Two coupled potential curves

(a) A particle on the line with two internal states has H = −d²/dx² + [[V₁, C], [C, V₂]] (ħ²/2m = 1), with V₁ = x², V₂ = x² − 2x + 1 and C = 1. Enclose its lowest energy E₀.
(b) As in (a), with C = 3.
(c) As in (a), with C = 5.

Bounds are rounded outwards (lower ones down, upper ones up). Gaps and percentages come from the rounded numbers as printed.

(a) Each channel obeys −d²/dx² ≥ W′ − W² with a W of its own. So with Uᵢ = Vᵢ + Wᵢ′ − Wᵢ², H ≥ E if U₁ > E and (U₁ − E)(U₂ − E) ≥ C² everywhere.

The uncoupled oscillators' W₁ = x and W₂ = x − 1 give the constants 1 and 1, so E₀ ≥ 1 − √1 = 0.

Take W₁ = 14x/15 − 1/5 and W₂ = 14x/15 − 11/15, and E = 1/10. Then
  U₁ − E = 29x²/225 + 28x/75 + 119/150 = (29/225)(x + 42/29)² + 91/174
  U₂ − E = 29x²/225 − 142x/225 + 583/450
  (U₁ − E)(U₂ − E) − C² = 841x⁴/50625 − 1682x³/50625 + 1702x²/50625 − 287x/16875 + 1877/67500 = (841/50625)x²(x − 1)² + (287/16875)(x − 1/2)² + 53/2250
so E₀ ≥ 1/10 = 0.1.

Upper bound. Put exp(−a(x − bᵢ)²/2) in channel i, with overlap exp(−a(b₁ − b₂)²/4). For a = 11/12, b₁ = 5/24 and b₂ = 3/4, the channels' energies are 11/24 + 6/11 + 25/576 = 6635/6336 and 11/24 + 6/11 + 1/16 = 563/528, and their coupling is e^(−1859/27648). So E₀ ≤ 13391/12672 − √((11/1152)² + e^(−1859/13824)) < 0.12172.

So 0.10000 ≤ E₀ ≤ 0.12172, a gap of 2.5% of the height above the lower adiabatic curve's minimum (0.871). Numerically (uncertified) E₀ ≈ 0.120972. On the same scale the lower bounds 0.00000 and 0.10000 miss it by 14% and 2.4%, and the upper by 0.086%.

(b) The uncoupled oscillators' W₁ = x and W₂ = x − 1 give the constants 1 and 1, so E₀ ≥ 1 − √9 = −2.

Take W₁ = 19x/20 − 3/10 and W₂ = 19x/20 − 13/20, and E = −46/25. Then
  U₁ − E = 39x²/400 + 57x/100 + 27/10 = (39/400)(x + 38/13)² + 2427/1300
  U₂ − E = 39x²/400 − 153x/200 + 1347/400
  (U₁ − E)(U₂ − E) − C² = 1521x⁴/160000 − 1521x³/80000 + 4977x²/32000 − 5841x/40000 + 369/4000 = (1521/160000)x²(x − 1)² + (5841/40000)(x − 1/2)² + 8919/160000
so E₀ ≥ −46/25 = −1.84.

For a = 15/16, b₁ = 3/8 and b₂ = 5/8, the channels' energies are 15/32 + 8/15 + 9/64 = 1097/960 and 15/32 + 8/15 + 9/64 = 1097/960, and their coupling is 3e^(−15/1024). So E₀ ≤ 1097/960 − √(9e^(−15/512)) < −1.81366.

So −1.84000 ≤ E₀ ≤ −1.81366, a gap of 2.8% of the height above the lower adiabatic curve's minimum (0.936). Numerically (uncertified) E₀ ≈ −1.814020. On the same scale the lower bounds −2.00000 and −1.84000 miss it by 20% and 2.8%, and the upper by 0.038%.

(c) The uncoupled oscillators' W₁ = x and W₂ = x − 1 give the constants 1 and 1, so E₀ ≥ 1 − √25 = −4.

Take W₁ = W₂ = 14x/15 − 7/15, and E = −23/6. Then
  U₁ − E = 29x²/225 + 196x/225 + 2047/450 = (29/225)(x + 98/29)² + 2677/870
  U₂ − E = 29x²/225 − 254x/225 + 2497/450
  (U₁ − E)(U₂ − E) − C² = 841x⁴/50625 − 1682x³/50625 + 5368x²/16875 − 15263x/50625 + 48859/202500 = (x − 1/2)²[(841/50625)(x − 1/2)² + 1979/6750] + 601/3600
so E₀ ≥ −23/6 > −3.83334.

Take W₁ = 19x/20 − 2/5 and W₂ = 19x/20 − 11/20, and E = −61/16. Then
  U₁ − E = 39x²/400 + 19x/25 + 1841/400 = (39/400)(x + 152/39)² + 9739/3120
  U₂ − E = 39x²/400 − 191x/200 + 273/50
  (U₁ − E)(U₂ − E) − C² = 1521x⁴/160000 − 1521x³/80000 + 40847x²/160000 − 19663x/80000 + 2593/20000 = (1521/160000)x²(x − 1)² + (19663/80000)(x − 1/2)² + 873/12800
so E₀ ≥ −61/16 = −3.8125.

For a = 1, b₁ = 5/12 and b₂ = 7/12, the channels' energies are 1/2 + 1/2 + 25/144 = 169/144 and 1/2 + 1/2 + 25/144 = 169/144, and their coupling is 5e^(−1/144). So E₀ ≤ 169/144 − √(25e^(−1/72)) < −3.79178.

So −3.81250 ≤ E₀ ≤ −3.79178, a gap of 2.2% of the height above the lower adiabatic curve's minimum (0.958). Numerically (uncertified) E₀ ≈ −3.792412. On the same scale the lower bounds −4.00000, −3.83334 and −3.81250 miss it by 22%, 4.3% and 2.1%, and the upper by 0.066%.